Which solvable potential comes closest to a Navarro–Frenk–White halo?

In the continuum in three dimensions, H = −½∇² + V(r) (ħ = 1, unit mass), with V(r) = −0.5 ln(1 + r)/r. With n radial nodes, bound the levels (n = 2, ℓ = 1), (n = 0, ℓ = 4), (n = 3, ℓ = 0) and (n = 0, ℓ = 6) by pointwise comparison with solvable potentials. Errors, in brackets, are relative to the binding energy.

Bounds are rounded outwards (lower ones down, upper ones up). Errors and the gap come from the printed numbers.

Let U be V plus the centrifugal term. If U − W ≥ c everywhere, min–max puts each level above c plus W's level, and U − W ≤ c puts it below. Each c is proved in interval arithmetic, for rounded parameters. Only some of the forms tried are listed. On each side the last is the best, leaving aside any that barely improves on a simpler one. Errors are measured from the middle of the node count's interval.

For n = 2, ℓ = 1, U = −0.5 ln(1 + r)/r + 1/r², and a validated node count gives −0.048987 < E < −0.048986.
- The Coulomb form, W = ½[s(s − 1)/r² − b/r], has the level ½[−b²/(2n + 2s)²]. With s = 2 and b = 1.93: W = 1/r² − 0.965/r and U − W ≥ −0.02826, tightest at r ≈ 17. Adding ½[−(1.93/8)²] ≈ −0.02910 gives E ≥ −0.0574 (17%).
- The Pöschl–Teller form, W = ½[α²s(s − 1)/sinh²(αr) − α²b(b + 1) sech²(αr)], has the level ½[−α²(b − s − 2n)²] if b > s + 2n. With α = 0.064, s = 1.35 and b = 6.96: W = 0.00096768/sinh²(0.064r) − 0.1134624768 sech²(0.064r) and U − W ≥ −0.04704, tightest at r ≈ 4.2 and 28. Adding ½[−(0.064·1.61)²] ≈ −0.00531 gives E ≥ −0.0524 (7.0%).
- From below, the search found no gain from moving s away from 2 in the Coulomb form.
- Pöschl–Teller, with α = 0.023, s = 2 and b = 17.8: W = 0.000529/sinh²(0.023r) − 0.08851228 sech²(0.023r) and U − W ≤ 0.00004, tightest at r ≈ 28 and ∞. Adding ½[−(0.023·11.8)²] ≈ −0.03683 gives E ≤ −0.0367 (25%).
- Kratzer, with s = 4.39 and b = 3.63: W = 7.44105/r² − 1.815/r and U − W ≤ 0.00007, tightest at r ≈ 14 and ∞. Adding ½[−(3.63/12.78)²] ≈ −0.04034 gives E ≤ −0.0402 (18%).
- The trigonometric Rosen–Morse form, W = ½[s(s − 1)α²/sin²(αr) − bα cot(αr)], has the level ½[−b²/(2n + 2s)² + α²(n + s)²] inside a wall at π/α. With α = 0.03, s = 2.7 and b = 1.97: W = 0.0020655/sin²(0.03r) − 0.02955 cot(0.03r) and U − W ≤ −0.036034, tightest at r ≈ 5.1 and 31. Adding ½[0.141² − (1.97/9.4)²] ≈ −0.012020 gives E ≤ −0.04805 (1.9%).
The gap is 8.9%. This is how far the two best curves lie from U:
r | 3.8 | 14 | 28 | 36 | 44
probability inside r | 2% | 16% | 48% | 86% | 98%
Pöschl–Teller, below | 0.00086 | 0.01006 | 8×10⁻⁷ | 0.00206 | 0.00590
trigonometric Rosen–Morse, above | 0.00265 | 0.00183 | 0.00006 | 0.00021 | 0.00134

For n = 0, ℓ = 4, U = −0.5 ln(1 + r)/r + 10/r², and a validated node count gives −0.0445368 < E < −0.0445367.
- Coulomb, with s = 5 and b = 2.21: W = 10/r² − 1.105/r and U − W ≥ −0.021046, tightest at r ≈ 23. Adding ½[−(2.21/10)²] ≈ −0.024421 gives E ≥ −0.04547 (2.1%).
- Pöschl–Teller, with α = 0.04, s = 3.88 and b = 7.36: W = 0.00893952/sinh²(0.04r) − 0.04922368 sech²(0.04r) and U − W ≥ −0.035034, tightest at r ≈ 16 and 30. Adding ½[−(0.04·3.48)²] ≈ −0.009688 gives E ≥ −0.04473 (0.43%).
- Pöschl–Teller, with α = 0.026, s = 5 and b = 16.2: W = 0.00676/sinh²(0.026r) − 0.09418032 sech²(0.026r) and U − W ≤ 0.00033, tightest at r ≈ 24. Adding ½[−(0.026·11.2)²] ≈ −0.04240 gives E ≤ −0.0420 (5.7%).
- Kratzer, with s = 6.9 and b = 4.08: W = 20.355/r² − 2.04/r and U − W ≤ 0.000076, tightest at r ≈ 22 and ∞. Adding ½[−(4.08/13.8)²] ≈ −0.043705 gives E ≤ −0.04362 (2.1%).
- Trigonometric Rosen–Morse, with α = 0.018, s = 5.66 and b = 2.61: W = 0.0042728472/sin²(0.018r) − 0.02349 cot(0.018r) and U − W ≤ −0.0230991, tightest at r ≈ 30. Adding ½[0.10188² − (2.61/11.32)²] ≈ −0.0213904 gives E ≤ −0.044489 (0.11%).

For n = 3, ℓ = 0, U = −0.5 ln(1 + r)/r, and a validated node count gives −0.04496 < E < −0.04495.
- Coulomb, with s = 1 and b = 1.93: W = −0.965/r and U − W ≥ −0.02826, tightest at r ≈ 17. Adding ½[−(1.93/8)²] ≈ −0.02910 gives E ≥ −0.0574 (28%).
- Pöschl–Teller, with α = 0.08, s = 0.67 and b = 7.59: W = −0.00070752/sinh²(0.08r) − 0.20863392 sech²(0.08r) and U − W ≥ −0.05088, tightest at r ≈ 1.5 and 27. Adding ½[−(0.08·0.92)²] ≈ −0.00271 gives E ≥ −0.0536 (19%).
- Pöschl–Teller, with α = 0.019, s = 1 and b = 20.2: W = −0.07729732 sech²(0.019r) and U − W ≤ 0, tightest at r ≈ 34 and ∞. Adding ½[−(0.019·13.2)²] ≈ −0.03145 gives E ≤ −0.0314 (30%).
- Kratzer, with s = 4.24 and b = 3.69: W = 6.8688/r² − 1.845/r and U − W ≤ 0.00007, tightest at r ≈ 15 and ∞. Adding ½[−(3.69/14.48)²] ≈ −0.03247 gives E ≤ −0.0324 (28%).
- Trigonometric Rosen–Morse, with α = 0.032, s = 1.88 and b = 1.71: W = 0.0008470528/sin²(0.032r) − 0.02736 cot(0.032r) and U − W ≤ −0.03898, tightest at r ≈ 3.1 and 36. Adding ½[0.15616² − (1.71/9.76)²] ≈ −0.00316 gives E ≤ −0.0421 (6.4%).

For n = 0, ℓ = 6, U = −0.5 ln(1 + r)/r + 21/r², and a validated node count gives −0.0308339 < E < −0.0308338.
- Coulomb, with s = 7 and b = 2.67: W = 21/r² − 1.335/r and U − W ≥ −0.013076, tightest at r ≈ 37. Adding ½[−(2.67/14)²] ≈ −0.018186 gives E ≥ −0.03127 (1.4%).
- Pöschl–Teller, with α = 0.025, s = 5.34 and b = 9.99: W = 0.007242375/sinh²(0.025r) − 0.03430940625 sech²(0.025r) and U − W ≥ −0.0241529, tightest at r ≈ 28 and 45. Adding ½[−(0.025·4.65)²] ≈ −0.0067570 gives E ≥ −0.030910 (0.25%).
- Pöschl–Teller, with α = 0.017, s = 7 and b = 21.3: W = 0.006069/sinh²(0.017r) − 0.068636055 sech²(0.017r) and U − W ≤ 0.00009, tightest at r ≈ 39 and ∞. Adding ½[−(0.017·14.3)²] ≈ −0.02955 gives E ≤ −0.0294 (4.7%).
- Kratzer, with s = 9.24 and b = 4.56: W = 38.0688/r² − 2.28/r and U − W ≤ 0.000017, tightest at r ≈ 35 and ∞. Adding ½[−(4.56/18.48)²] ≈ −0.030444 gives E ≤ −0.03042 (1.3%).
- Trigonometric Rosen–Morse, with α = 0.011, s = 7.75 and b = 3.04: W = 0.00316490625/sin²(0.011r) − 0.01672 cot(0.011r) and U − W ≤ −0.0152222, tightest at r ≈ 26 and 44. Adding ½[0.08525² − (3.04/15.5)²] ≈ −0.0155995 gives E ≤ −0.030821 (0.042%).

By these comparisons, the step from (n = 2, ℓ = 1) up to (n = 3, ℓ = 0) is between −0.006 and 0.011, which leaves their order open.